An exciton in a square quantum well

An electron and a hole with m_h/m_e = 4 lie between hard walls at z = 0 and 0.25. With p their relative momentum in the plane and r their distance, H = ½p² − 0.4∂²/∂z_e² − 0.1∂²/∂z_h² − 1/r, in effective atomic units. In the continuum, enclose E, the lowest level with L_z = 0 that is even about the midplane, measured from 8π².

Bounds are rounded outwards (lower ones down, upper ones up), with the costs Δ rounded down, and θ and the lowest K up. Percentages come from the printed bounds, and the one after “at most” is rounded up.

With ρ the distance in the plane, 1/r ≤ 1/ρ gives the two-dimensional level n = 1/2, E ≥ −2.

Subband n is sin(nπz/0.25). The next six pairs of electron and hole subbands of even parity, (1, 3), (2, 2), (1, 5), (2, 4), (3, 1) and (3, 3), cost 8/5, 3, 24/5, 27/5, 32/5 and 8 times 8π² more than the lowest, or at least Δ = 126, 236, 378, 426, 505 and 631. Hydrogen's ground state gives ⟨1/r⟩ ≤ √(2⟨K⟩) for the whole kinetic energy K. The ratio of that bound to K's excess over the threshold falls as K grows. So in the higher subbands it is greatest at their lowest K, about 206, where it's √412/126 ≤ θ = 0.17. So 0.83Δ is left after the attraction. Let V(ρ) be the elements of 1/r from the lowest subband, with V₁ the diagonal one. Keeping that subband alone, the planar well of depth V₁ bounds E from above. Completing a square with each higher subband's remaining cost gives the deeper well W = V₁ + ΣV²/(0.83Δ), which bounds it from below. The table shows three of the V. Its W sums five, unrounded, and charges the rest of the variance to the sixth Δ.
ρ | 1/ρ | V₁ | V to (1, 3) | V to (2, 2) | V to (1, 5) | variance of 1/r | W | 0.93/ρ + 0.17
0.01 | 100 | 32.1 | −6.7 | 13 | −0.14 | 650 | 34.2 | 93.2
0.02 | 50.0 | 24.1 | −4.2 | 7.9 | −0.13 | 180 | 24.8 | 46.7
0.03 | 33.3 | 19.7 | −2.9 | 5.4 | −0.12 | 69 | 20.0 | 31.2
0.05 | 20.0 | 14.5 | −1.6 | 2.9 | −0.099 | 17 | 14.6 | 18.8
0.09 | 11.1 | 9.51 | −0.63 | 1.1 | −0.061 | 2.2 | 9.53 | 10.5
0.2 | 5.00 | 4.78 | −0.11 | 0.19 | −0.016 | 0.062 | 4.79 | 4.82
0.3 | 3.33 | 3.26 | −0.038 | 0.065 | −0.0062 | 0.0073 | 3.26 | 3.27
0.5 | 2.00 | 1.98 | −0.0090 | 0.015 | −0.0016 | 4.1e-4 | 1.98 | 2.03
0.9 | 1.11 | 1.11 | −0.0016 | 0.0027 | −2.9e-4 | 1.3e-5 | 1.11 | 1.20
2 | 0.500 | 0.500 | −1.5e-4 | 2.5e-4 | −2.7e-5 | 1.1e-7 | 0.500 | 0.635
The last column is proved to exceed W, so E ≥ −0.17 − 0.93²/(2·0.5²) ≥ −1.90. The mean squared separation along z is 0.0625·(1/6 − 1/π²) ≈ 0.00408, so far out V₁ ≈ 1/ρ − 0.00204/ρ³.

Fine staircases put V₁'s level between −1.54426 and −1.54120, so E ≤ −1.54120. All the V² add up to the variance of 1/r in the lowest subband, so W's sum can stop after a few terms, with the remainder charged to the next Δ:
terms | next Δ | lower | gap/binding | seconds
0 | 126 | −1.56301 | 1.4% | 0.7
1 | 236 | −1.55489 | 0.89% | 0.7
2 | 378 | −1.55248 | 0.73% | 0.7
3 | 426 | −1.55203 | 0.70% | 0.7
5 | 631 | −1.55101 | 0.64% | 0.7
So one subband misses at most 0.64% of the binding energy, which is taken at the upper bound. The staircases' own error is 31% of the last gap.

The one-subband state has ⟨ρ⟩ ≈ 0.608 and ⟨V₁⟩ ≈ 2.79, and ⟨V²⟩/Δ is 0.15/126 ≈ 0.0012 for (1, 3), 0.53/236 ≈ 0.0022 for (2, 2), 4.0e-4/378 ≈ 1.1e-6 for (1, 5), 0.053/426 ≈ 1.2e-4 for (2, 4) and 0.15/505 ≈ 3.0e-4 for (3, 1) (uncertified).

Scaling the width, with each E measured from its own subband:
width | θ | lower | upper | gap/binding
0.075 | 0.049 | −1.81210 | −1.80968 | 0.13%
0.15 | 0.097 | −1.68110 | −1.67606 | 0.30%
0.2 | 0.13 | −1.61115 | −1.60393 | 0.45%
0.25 | 0.17 | −1.55101 | −1.54120 | 0.64%
0.3 | 0.2 | −1.4985 | −1.4857 | 0.86%